Four spin-polarized electrons on Haldane's sphere at 2l = 11 with V₁ and V₃ repulsion

N = 4 spin-polarized electrons share the 12 orbitals of one Landau level on a sphere, a finite shell with l = 11/2. That is one flux quantum below the value 2l = (5/2) N + 2 of the conjugate Read–Rezayi ν = 2/5 state. With n_m the number of pairs of angular momentum 2l − m (m odd), and Haldane's pseudopotentials V_m as coefficients,
H = n₁ + 0.5 n₃.
Bound the ground-state energy E.

Bounds are rounded outwards (lower ones down, upper ones up), and the certificate's constant down. Gaps come from the printed numbers.

The 6 numbers n_m ≥ 0 sum to 6. Spread evenly over the pair states they give 2.682, the mean energy of all 495 states. The occupations 100000011100 of the L_z orbitals give E ≤ 1.539. An unrestricted determinant (30 ms) gives E ≤ 1.374. The best vector in 33 occupation states (7 ms) gives E ≤ 1.051. Gaps to the best upper bound are given as shares of the 1.631 gained below that mean.

Minimizing ⟨H⟩ over mean n_m, under conditions that every state obeys, bounds E from below. The rank-k density multipole has the square G_k = 4 + 2 Σ R_k(m) n_m ≥ 0, where the 6j symbol in R_k(m) = 12(−1)^m{11/2 11/2 11−m; 11/2 11/2 k} makes it a polynomial in x = (11 − m)(12 − m)/71.5 − 1: R₁ = x, R₂ = (429 x² + 6 x − 143)/280.
With G₁ alone, the minimum 0.500 has n₁ = 0.5 and n₅ = 5.5, where R₁ ≈ 0.538, −0.413 and G₁ = 0. Dually, with rounded multipliers, every V_m ≥ 0.4338 + 1.0515 R₁, and Σ R_k n_m ≥ −2, so E ≥ 6·0.4338 − 2·1.0515 ≥ 0.499.
With G₁, …, G₅ alone, the minimum 0.503 has n₁ ≈ 0.470, n₃ ≈ 0.0673 and n₅ ≈ 5.46, where R₅ ≈ −0.333, 0.168, −0.340 and G₁ = G₅ = 0. Dually, again with rounded multipliers, every V_m ≥ 0.4730 + 1.0506 R₁ + 0.1167 R₅, so E ≥ 6·0.4730 − 2·1.1673 ≥ 0.503.
With G₁, …, G₁₀ alone, the minimum 0.558 has n₁ ≈ 0.0621, n₃ ≈ 0.993 and n₅ ≈ 4.95, where R₉ ≈ −0.003, −0.083, −0.388 and G₁ = G₉ = 0.
Each row gives the bound, and the multipole that its minimum violates most, both from unrounded n_m.
conditions | E ≥ | gap | worst multipole | time
G_k, k ≤ 1 | 0.500 | 34% | G₉ = −0.27 | <1 ms
G_k, k ≤ 2 | 0.500 | 34% | G₉ = −0.27 | <1 ms
G_k, k ≤ 3 | 0.500 | 34% | G₉ = −0.27 | <1 ms
G_k, k ≤ 4 | 0.500 | 34% | G₉ = −0.27 | <1 ms
G_k, k ≤ 5 | 0.503 | 34% | G₉ = −0.25 | <1 ms
G_k, k ≤ 6 | 0.503 | 34% | G₉ = −0.25 | <1 ms
G_k, k ≤ 8 | 0.503 | 34% | G₉ = −0.25 | <1 ms
G_k, k ≤ 10 | 0.558 | 30% | all ≥ 0 | <1 ms

A rounded certificate for the full linear program subtracts
0.437 G₁ + 0.218 G₉
from H, leaving the constant −2.6200 and pair energies ≥ 0.5296. So E ≥ 6·0.5296 − 2.6200 ≥ 0.557. The best trial state's excess of 0.494 over that sits, by unrounded values, in G₉ (59%), n₇ (23%) and G₁ (15%), with the other 3% in smaller terms. The unrounded certificate, which isn't printed, proves the stronger 0.558.

For cubic O, O†O + OO† has no three-body part, so it constrains the n_m too. Its positivity for O = a†a†a† (T1: 12 blocks up to 2×2, 10 ms) leaves the bound as it is. Adding O = a†a†a (T2: 16 blocks up to 6×6, 30 ms) gives 0.864 (gap 11%). In all, 0.864 ≤ E ≤ 1.051, with the lower bound from the run with T2, whose own certificate isn't printed.

The mean n_m at each optimum, and the structure factor from all the unrounded n_m (uncertified):
m | x | spread evenly | linear program | + T1, T2 | best trial
1 | 0.54 | 1.91 | 0.06 | 0.20 | 0.24
3 | 0.01 | 1.55 | 0.99 | 1.33 | 1.63
5 | −0.41 | 1.18 | 4.95 | 3.67 | 3.10
7 | −0.72 | 0.82 | 0 | 0.66 | 0.89
9 | −0.92 | 0.45 | 0 | 0.13 | 0.14
11 | −1.00 | 0.09 | 0 | 0.00 | 0.002
G_k/4 for k = 1, …, 11, linear program: 0, 0.11, 2.09, 0.97, 0.23, 1.47, 1.42, 0.20, 0, 0.58, 0.94.
+ T1, T2: 0.00, 0.32, 1.78, 0.93, 0.59, 1.21, 1.13, 0.43, 0.24, 0.52, 0.85.
Best trial: 0.04, 0.35, 1.65, 0.96, 0.75, 1.08, 0.96, 0.52, 0.34, 0.51, 0.84.

With the same H and other fluxes:
2l | E ≥ | E ≤
9 | 1.687 | 1.694
10 | 1.202 | 1.384
11 | 0.864 | 1.051
12 | 0.533 | 0.595
The cusp E(10) + E(12) − 2E(11) lies between −0.367 and 0.251, which leaves its sign open.